Fermions at fillings 1/3, 1/2 and 2/3 of the lowest Landau level, with V₁ = 1, V₅ = 1 and V₇ = 0.2

Spin-polarized fermions on the infinite plane are confined to the lowest Landau level, with ν particles per flux quantum. A pair with relative angular momentum m costs Vₘ, with V₁ = 1, V₅ = 1 and V₇ = 0.2, and all others zero. We bound e, the least energy per particle, in this projected model.

Bounds are rounded outwards: lower ones down, and upper ones (the trial states' energies) up. Gaps and percentages come from the printed numbers.

The guiding centres Rⱼ have a structure factor s = ⟨|Σⱼ exp(ik·Rⱼ)|²⟩/N ≥ 0, averaged over angles and without the mean density's peak. Write x = k² and [f] = ∫s f exp(−x/2) dx. A particle has on average aₘ = 2ν − 2(−1)ᵐ + [Lₘ] ≥ 0 partners of relative angular momentum m, with Laguerre's Lₘ(x). The statistics make aₘ = 0 for even m. Pairs of holes can't be negative in number either, so aₘ ≥ 8 − 4/ν for odd m. With U = L₁ + L₅ + 0.2L₇ = 11/5 − (37/5)x + (71/10)x² − (17/6)x³ + (1/2)x⁴ − (13/300)x⁵ + (7/3600)x⁶ − (1/25200)x⁷, e = ½ΣVₘaₘ = 2.2ν + 2.2 + [U]/2. Since s ≥ 0, any W ≤ U has [W] ≤ [U]. A certificate is a W whose moment the constraints bound from below. Interval arithmetic proves each inequality for all x > 0.

Those are the pair constraints. For three-fermion operators O, ⟨O†O + OO†⟩ ≥ 0 gives matrix conditions on the same unknowns. T2 is for a pair with odd m and a hole with angular momentum j about it, up to some m + j. Its diagonal is aₘ/4 + [ψ] ≥ 1, where ψ = 2(i!/(i + l)!) xˡ Lᵢ⁽ˡ⁾(x)² exp(−x/2), i = min(m, j) and l = |m − j|. T1 is for three particles, up to some total angular momentum, and starts with 3a₁ + a₃ ≥ 16 − 16/(3ν).

ν = 1/3. No short certificate was found that gains much.

ν = 1/2. Use T2 for m = 1 and j = 5, with ψ = (1/60)x⁴(5 − x)² exp(−x/2). The optimum with pair constraints alone violates it, with a₁/4 + [ψ] = 0.485.
W = −2.31L₀ + 0.6725L₁ − 1.31L₂ + 0.03L₃ − 0.91L₄ − 0.52L₆ + 0.06L₇ − 0.02L₈ − 0.01L₁₀ + 2.33ψ = −4.3175 + 8.4575x − 14.23x²/2 + 14.23x³/6 − 10.11x⁴/24 + 5.5x⁵/120 − 2.76x⁶/720 + 1.3x⁷/5040 − 0.47x⁸/40320 + 0.1x⁹/362880 − 0.01x¹⁰/3628800 + 2.33ψ ≤ U

x | 0.5 | 1.3 | 2 | 3.7 | 6.5 | 10 | 15
U | −0.049 | −0.370 | −0.134 | −3.227 | −7.096 | 19.15 | −299
W | −1.558 | −0.394 | −0.320 | −3.291 | −7.210 | 5.045 | −350

So [W] = −4.8775 + 0.06a₇ + 2.33(a₁/4 + [ψ] − 1) + 0.03(3a₁ + a₃ − 16/3), and e ≥ 3.3 − 2.43875 = 0.86125.

ν = 2/3. Take W = U.

So [W] = −44/15 + (a₁ − 2) + (a₅ − 2) + 0.2(a₇ − 2), and e ≥ 11/3 − 22/15 = 2.2.

Upper bounds come from Hartree–Fock states. Uniform occupation gives 2νΣVₘ, and each density wave adds its direct energy less its exchange. Laughlin's 1/p state has aₘ = 0 for m < p, so its energy is at most the largest that the constraints then allow. Four crystals that converged poorly are left out.

State | ν = 1/3 | ν = 1/2 | ν = 2/3
uniform occupation | 1.467 | 2.20 | 2.934
stripes | 0.860 (period 2.9) | 1.71 (period 2.9) | 2.630 (period 2.9)
triangular Wigner crystal | 1.326 | 1.74 | 2.863 (of holes)
triangular crystal of 3-particle bubbles | 1.074 | – | 2.737 (of holes)
triangular crystal of 4-particle bubbles | 1.202 | 1.93 | 2.801 (of holes)
Laughlin fluid | 1.732 (1/3) | – | –
domains of Laughlin's 1/3 and 2/3 | – | 2.63 | 3.066

Optimized lower bounds follow, first from the pair constraints up to a given m, and last with one group of them left out.

Constraints | ν = 1/3 | ν = 1/2 | ν = 2/3 | Time
m ≤ 7 | 0 | 0.26 | 2.200 | 0.02 s
m ≤ 11 | 0 | 0.32 | 2.200 | 0.04 s
m ≤ 15 | 0 | 0.32 | 2.200 | 0.05 s
m ≤ 19 | 0 | 0.34 | 2.200 | 0.05 s
pairs and T1 to 15 | 0 | 1.01 | 2.200 | 0.1 s
pairs and T2 to 4 | 0 | 0.34 | 2.200 | 0.06 s
pairs and T2 to 10 | 0.029 | 1.07 | 2.214 | 0.3 s
pairs and T1 to 15 and T2 to 16 | 0.105 | 1.20 | 2.252 | 1 s
m ≤ 19 without aₘ ≥ 0 | −1.049 | 0.31 | 2.199 | –
m ≤ 19 without hole pairs | – | – | 1.675 | –

With gaps relative to the best trial energy:
At ν = 1/3, 0.105 ≤ e ≤ 0.860 (88%); T1 and T2 close 12% of the gap that pairs leave.
At ν = 1/2, 1.20 ≤ e ≤ 1.71 (30%); T1 and T2 close 63% of the gap that pairs leave.
At ν = 2/3, 2.252 ≤ e ≤ 2.630 (14%); T1 and T2 close 12% of the gap that pairs leave.

The first amplitudes at the relaxations' optima are uncertified, and 0 means under 0.0005. They're left out for ν = 1/3.

m | 1 | 3 | 5 | 7
ν = 1/2: aₘ with pair constraints | 0.67 | 4.29 | 0.02 | 0
with T1 and T2 | 1.04 | 3.09 | 1.17 | 1.01
in the best trial state | 1.43 | 2.42 | 1.61 | 1.91
ν = 2/3: aₘ with pair constraints | 2.00 | 3.72 | 2.00 | 2.00
with T1 and T2 | 2.00 | 3.33 | 2.03 | 2.36
in the best trial state | 2.34 | 2.89 | 2.39 | 2.63